Sums of squares for the domain-wall-conserving Ising chain

Each site n ∈ ℤ has a spin ½, with Pauli matrices Xₙ, Yₙ, Zₙ, and

H = Σₙ [−Zₙ + XₙZₙ₊₁Xₙ₊₂ + 0.5 XₙXₙ₊₁ − 0.5 Xₙ].

Bound the ground-state energy per site, e, by writing H as a constant plus squares.

Bounds are rounded outwards (lower ones down, upper ones up). Gaps come from the printed numbers.

Term by term, e ≥ −3. Anticommuting terms do better: (−Z₁ + X₁Z₂X₃ + 0.5X₁X₂)² = 2.25, which leaves −0.5X₁, so e ≥ −1.5 − 0.5 = −2.

A square A†A has a nonnegative mean, and a Pauli string's lies in [−1, 1]. Write ≃ for equality once summed over translates.
A = 8 − X₂ − X₃ − 5Z₃ + 2X₂X₃ + 5X₁Z₂X₃ has A†A = 120 − 20X₂ − 20X₃ − 80Z₃ − 10X₁Z₂ + 34X₂X₃ + 10X₂Z₃ + 80X₁Z₂X₃ ≃ 120 − 40X₁ − 80Z₁ + 34X₁X₂ + 80X₁Z₂X₃.
The summand of H is then ≃ 0.0125 A†A − 1.5 + 0.075 X₁X₂, so e ≥ −1.5 − 0.075 = −1.575.

A better choice:
B = 3 − 2Z₂ + 3iX₁Y₂ − 2Y₁Y₂ − 2X₂X₃ + 2X₂Z₃X₄ has B†B = 34 − 12Z₁ − 12Z₂ − 12X₁X₂ − 12Y₁Y₂ − 12X₂X₃ + 12X₁Z₂X₃ + 12X₂Z₃X₄ − 12X₁Z₂Z₃X₄ ≃ 34 − 24Z₁ − 24X₁X₂ − 12Y₁Y₂ + 24X₁Z₂X₃ − 12X₁Z₂Z₃X₄.
C = 11 − 3X₂ − 7Z₂ − 3X₃ − 7iX₁Y₂ + 11X₂X₃ + 7iX₂Y₃ + 7X₂Z₃X₄ has C†C = 456 − 132X₂ − 154Z₂ − 132X₃ − 154Z₃ + 98X₁X₂ − 42X₁Z₂ + 260X₂X₃ + 42X₂Z₃ + 98Y₂Y₃ + 42Z₂X₃ + 98X₃X₄ − 42Z₃X₄ + 154X₁Z₂X₃ + 154X₂Z₃X₄ + 98X₁Z₂Z₃X₄ ≃ 456 − 264X₁ − 308Z₁ + 456X₁X₂ + 98Y₁Y₂ + 308X₁Z₂X₃ + 98X₁Z₂Z₃X₄.
The summand of H is then ≃ 0.0157 B†B + 0.00192 C†C − 1.40932 + 0.00688 X₁ − 0.03184 Z₁ + 0.00128 X₁X₂ + 0.00024 Y₁Y₂ + 0.03184 X₁Z₂X₃ + 0.00024 X₁Z₂Z₃X₄, so e ≥ −1.48164, after subtracting the sizes of the leftover strings.

A better choice:
D = 9 − 6Z₂ + 9iX₁Y₂ − 7Y₁Y₂ − 6X₂X₃ + 7X₂Z₃X₄ has D†D = 332 − 126Z₁ − 108Z₂ − 108X₁X₂ − 126Y₁Y₂ − 108X₂X₃ + 108X₁Z₂X₃ + 126X₂Z₃X₄ − 126X₁Z₂Z₃X₄ ≃ 332 − 234Z₁ − 216X₁X₂ − 126Y₁Y₂ + 234X₁Z₂X₃ − 126X₁Z₂Z₃X₄.
E = 12 − 3X₂ − 8Z₂ − 3X₃ − 8iX₁Y₂ + 12X₂X₃ + 8iX₂Y₃ + 8X₂Z₃X₄ has E†E = 562 − 144X₂ − 192Z₂ − 144X₃ − 192Z₃ + 128X₁X₂ − 48X₁Z₂ + 306X₂X₃ + 48X₂Z₃ + 128Y₂Y₃ + 48Z₂X₃ + 128X₃X₄ − 48Z₃X₄ + 192X₁Z₂X₃ + 192X₂Z₃X₄ + 128X₁Z₂Z₃X₄ ≃ 562 − 288X₁ − 384Z₁ + 562X₁X₂ + 128Y₁Y₂ + 384X₁Z₂X₃ + 128X₁Z₂Z₃X₄.
F = 5 − X₂ − X₃ − 3Z₃ − 3iX₁Y₂ + 5X₂X₃ + 3iX₂Y₃ + 3X₁Z₂X₃ has F†F = 88 − 20X₂ − 20X₃ − 60Z₃ − 12X₁Z₂ + 16X₂X₃ + 12X₂Z₃ + 60X₁Z₂X₃ ≃ 88 − 40X₁ − 60Z₁ + 16X₁X₂ + 60X₁Z₂X₃.
The summand of H is then ≃ 0.00134 D†D + 0.00132 E†E + 0.003 F†F − 1.45072 + 0.00016 X₁ + 0.00044 Z₁ − 0.0004 X₁X₂ − 0.00012 Y₁Y₂ − 0.00044 X₁Z₂X₃ − 0.00012 X₁Z₂Z₃X₄, so e ≥ −1.4524, after subtracting the sizes of the leftover strings.

Matrix-product states of bond dimension χ give e ≤ −1.302 (χ = 2), −1.327 (χ = 4), −1.330 (χ = 8) and −1.331 (χ = 16 to 32). From its unrounded means, the best has ⟨D†D⟩ = 40, ⟨E†E⟩ = 27.6 and ⟨F†F⟩ = 9.4. With their weights these contribute 0.054 + 0.036 + 0.028 = 0.118 to its excess of about 0.121 over −1.4524, and the leftover strings the rest. The best product state found has −1.150, which puts the correlation energy at about 0.181. Gaps to −1.331 below are fractions of that.

A semidefinite program finds the best squares built from all strings, of limited length, in a window of sites, with leftover terms of H bounded by their size:

most factors | most sites spanned | window | strings | e ≥ | gap | time
1 | 1 | 4 | 13 | −2.126 | 439% | 0.02 s
1 | 1 | 12 | 37 | −2.122 | 437% | 0.04 s
2 | 2 | 4 | 40 | −1.440 | 60% | 0.04 s
2 | 2 | 10 | 112 | −1.373 | 23% | 0.5 s
2 | 3 | 6 | 100 | −1.377 | 25% | 0.3 s
3 | 3 | 4 | 112 | −1.437 | 59% | 0.2 s
3 | 3 | 6 | 208 | −1.374 | 24% | 3 s
2 | 3 | 10 | 184 | −1.362 | 17% | 2 s

So −1.362 ≤ e ≤ −1.331. The lower bound comes from the row (2, 3, 10), by a separate certificate that is not printed. The row (2, 2, 10) falls from −1.373 to −1.398 when the squares may not use XₙXₙ₊₁ anywhere, −1.396 without XₙYₙ₊₁, −1.396 without YₙXₙ₊₁, −1.388 without Xₙ, −1.388 without the identity, −1.379 without YₙYₙ₊₁, −1.375 without Yₙ and −1.374 without XₙZₙ₊₁. Other strings, which it uses no more than these, were not tested.

uncertified mean | best row's optimum | trial state
Zₙ | 0.635 | 0.607
XₙZₙ₊₁Xₙ₊₂ | −0.618 | −0.614
XₙXₙ₊₁ | −0.142 | −0.147
Xₙ | 0.074 | 0.075
YₙYₙ₊₁ | 0.166 | 0.149
XₙZₙ₊₁Zₙ₊₂Xₙ₊₃ | 0.168 | 0.153